Handy–Bessis bounds for the potential −5/r + r (two dimensions, ℓ = 3)

A particle in two dimensions has H = p² + V(r), with V = −5/r + r and ħ = 2m = 1. Its angular momentum is ℓ = 3. Bound the lowest level of this sector, E₀.

Bounds, including derived ones, are rounded outwards (lower ones down, upper ones up). Widths and widening factors come from the printed numbers.

The reduced radial function u obeys −u″ + Uu = Eu, with U = 8.75r⁻² − 5r⁻¹ + r, and vanishes at the origin like r^(7/2). The lowest state has no node, so μₜ = ∫rᵗ Gu dr, with G = r^(7/2), are the moments of a positive measure. For a test function Gh, (H − E)Gh = GR with
  R = −h″ − 7r⁻¹h′ + (r − 5r⁻¹ − E)h.
At E = E₀, ∫GRu dr = 0. Taking h = rᵗ gives
  μₜ₊₁ − Eμₜ − 5μₜ₋₁ − t(t + 6)μₜ₋₂ = 0
With μ₀ = 1, in terms of E and μ₁,
  μ₋₁ = −0.2E + 0.2μ₁
  μ₂ = 5 − 1.4E + 1.4μ₁ + Eμ₁
  μ₃ = 16 + 5E − 1.4E² + 5μ₁ + 1.4Eμ₁ + E²μ₁
  μ₄ = 25 + 9E + 5E² − 1.4E³ + 34μ₁ + 10Eμ₁ + 1.4E²μ₁ + E³μ₁
  μ₅ = 280 − 6E + 2E² + 5E³ − 1.4E⁴ + 81μ₁ + 81Eμ₁ + 15E²μ₁ + 1.4E³μ₁ + E⁴μ₁

Their Hankel matrix must be positive, also when weighted by r⁻¹. For instance,
  μ₂ − μ₁² = 5 − 1.4E + 1.4μ₁ + Eμ₁ − μ₁² ≥ 0
  μ₁μ₃ − μ₂² = −25 + 14E − 1.96E² + 2μ₁ − 1.08Eμ₁ + 1.4E²μ₁ + 3.04μ₁² − 1.4Eμ₁² ≥ 0
Where that fails, some h has R > 0, which the integral above forbids at E₀. At E = 2,
  h = r⁵ + 1000r⁴ − 18000r³ + 124000r² − 388000r + 474000
  h′ = 5r⁴ + 4000r³ − 54000r² + 248000r − 388000
  h″ = 20r³ + 12000r² − 108000r + 248000
  R = r⁶ + 998r⁵ − 20005r⁴ + 154945r³ − 586000r² + 1116000r − 992000 + 346000r⁻¹
R is positive for r > 0, with minimum 1600 at r ≈ 3.44. As h > 0 too, the local energy E + R/h exceeds E, and E₀ > 2 (Barta).
At E = 3.3,
  h = r⁷ + 1000r⁶ − 26000r⁵ + 240000r⁴ − 750000r³ − 1740000r² + 16130000r − 27770000
  h′ = 7r⁶ + 6000r⁵ − 130000r⁴ + 960000r³ − 2250000r² − 3480000r + 16130000
  h″ = 42r⁵ + 30000r⁴ − 520000r³ + 2880000r² − 4500000r − 3480000
  R = r⁸ + 996.7r⁷ − 29305r⁶ + 320709r⁵ − 1484000r⁴ + 965000r³ + 16022000r² − 52049000r + 38831000 + 25940000r⁻¹
R is positive for r > 0, with minimum 12000 at r ≈ 5.33. Here h changes sign at r ≈ 4.43. Kept only where h < 0, so that hR < 0, the test function is a trial state of energy below E, so E₀ < 3.3.
The table has the best bounds found as more moments are used, each with an exactly checked h. Diagonalization guides the search for E. The interval's width is relative to the first excitation energy in this sector, E₁ − E₀ ≈ 1.63.

moments up to | matrix size | E₀ | width | seconds
r² | 2 | none | — | 0.02
r⁴ | 3 | [−2.14, 4.84] | 4.3 | 0.05
r⁶ | 4 | [2.16, 3.39] | 0.75 | 0.04
r⁸ | 5 | [2.671, 3.12] | 0.28 | 0.05
r¹⁰ | 6 | [2.702, 2.78] | 0.048 | 0.05
r¹² | 7 | [2.7082, 2.7145] | 0.0039 | 0.06
r¹⁴ | 8 | [2.7105, 2.71278] | 0.0014 | 0.07
r¹⁶ | 9 | [2.71230, 2.71246] | 9.8×10⁻⁵ | 0.09
r²⁰ | 11 | [2.7123877, 2.7123921] | 2.7×10⁻⁶ | 0.1
r²⁴ | 13 | [2.71238879, 2.71238892] | 8.0×10⁻⁸ | 0.2

With moments up to r¹⁰: leaving out the matrix weighted by r⁻¹ widens the interval to [2.700, 2.83], by a factor of 1.7. Any positive factor may multiply both the measure and the test function, which changes the recursion. With moments up to r¹⁰, and factors scaled to the diagonalized state's size:

factor | E₀ | width
exp(−0.6r) | [2.7077, 2.7131] | 0.0033
exp(−1.6r) | [2.71216, 2.712425] | 1.6×10⁻⁴
exp(−4r) | [2.683, 2.731] | 0.029

With the factor exp(−1.6r),
  R = −h″ + (3.2 − 7r⁻¹)h′ + (r − 2.56 + 6.2r⁻¹ − E)h
  μₜ₊₁ − [2.56 + E]μₜ + 0.2(16t + 31)μₜ₋₁ − t(t + 6)μₜ₋₂ = 0
At E = 2.704,
  h = r⁵ + 200r⁴ − 2200r³ + 5200r² + 4900r + 10600
  h′ = 5r⁴ + 800r³ − 6600r² + 10400r + 4900
  h″ = 20r³ + 2400r² − 13200r + 10400
  R = r⁶ + 194.736r⁵ − 3230.6r⁴ + 20525.8r³ − 65232.8r² + 109726.4r − 92938.4 + 31420r⁻¹
R is positive for r > 0, with minimum 18 at r ≈ 2.41. Also h > 0, so E₀ > 2.704.
At E = 2.74,
  h = r⁵ − 30r⁴ + 270r³ − 500r² − 1170r − 1100
  h′ = 5r⁴ − 120r³ + 810r² − 1000r − 1170
  h″ = 20r³ − 360r² + 1620r − 1000
  R = r⁶ − 35.3r⁵ + 451.2r⁴ − 2556r³ + 6946r² − 8489r + 2832 + 1370r⁻¹
R is positive for r > 0, with minimum 5.8 at r ≈ 3.30. Here h changes sign at r ≈ 5.56, so E₀ < 2.74.

moments up to | E₀ with this factor | width | seconds
r² | ≥ 2.46 | — | 0.02
r⁴ | [2.55, 2.77] | 0.13 | 0.04
r⁶ | [2.706, 2.732] | 0.016 | 0.04
r⁸ | [2.7113, 2.7135] | 0.0013 | 0.05
r¹⁰ | [2.71216, 2.712425] | 1.6×10⁻⁴ | 0.05
r¹² | [2.7123861, 2.712416] | 1.8×10⁻⁵ | 0.06
r¹⁴ | [2.7123870, 2.71238934] | 1.4×10⁻⁶ | 0.08
r¹⁶ | [2.71238886, 2.71238900] | 8.6×10⁻⁸ | 0.09

Together, these bounds put E₀ in [2.71238886, 2.71238892].

Perturbation theory about the Coulomb potential −11.2/r, whose lowest state is r^(7/2) exp(−1.6r), multiplies that state by 1 + h₁ + h₂ + …, with
  h₁ = (992r − 175r²)/1120
  h₂ = (167948163r² − 61762400r³ + 5880000r⁴)/481689600
Its partial sums, of the terms as rounded, compare with the best bounds on E₀ as follows.

order | energy term | sum | (sum − nearer bound)/(E₁ − E₀)
0 and 1 | 971/350 ≈ 2.7743 | 2.7743 | 0.038
2 | ≈ −0.0872 | 2.6871 | −0.016
3 | ≈ 0.0420 | 2.7291 | 0.010
4 | ≈ −0.0365 | 2.6926 | −0.012
5 | ≈ 0.0550 | 2.7476 | 0.022
6 | ≈ −0.1090 | 2.6386 | −0.045

Let E* be the lowest level for ℓ = 4. With test functions r^(9/2) exp(−1.6r) h,
  R = −h″ + (3.2 − 9r⁻¹)h′ + (r − 2.56 + 9.4r⁻¹ − E)h
  μₜ₊₁ − [2.56 + E]μₜ + 0.2(16t + 47)μₜ₋₁ − t(t + 8)μₜ₋₂ = 0
  μ₋₁ = (64 + 25E − 25μ₁)/235
  μ₂ = (−11925 + 1125E + 1883μ₁ + 1175Eμ₁)/1175
  μ₃ = (−175700 − 226125E + 28125E² − 343613μ₁ + 122275Eμ₁ + 29375E²μ₁)/29375
At E = 3.83,
  h = r⁵ + 200r⁴ − 2640r³ + 9000r² − 2200r + 11000
  h′ = 5r⁴ + 800r³ − 7920r² + 18000r − 2200
  h″ = 20r³ + 2400r² − 15840r + 18000
  R = r⁶ + 193.61r⁵ − 3892.6r⁴ + 30244.6r³ − 119470r² + 254378r − 278010 + 123200r⁻¹
R is positive for r > 0, with minimum 39 at r ≈ 3.05. Also h > 0, so E* > 3.83.
At E = 3.93,
  h = r³ + 30r² − 230r + 100
  h′ = 3r² + 60r − 230
  h″ = 6r + 60
  R = r⁴ + 23.51r³ − 405.7r² + 2033.7r − 4147 + 3010r⁻¹
R is positive for r > 0, with minimum 5.1 at r ≈ 2.13. Here h changes sign at r ≈ 0.463 and 5.93, so E* < 3.93.
Moments up to r¹⁶ put E* in [3.84162448, 3.84162482], and E* − E₀ in [1.12923556, 1.12923596].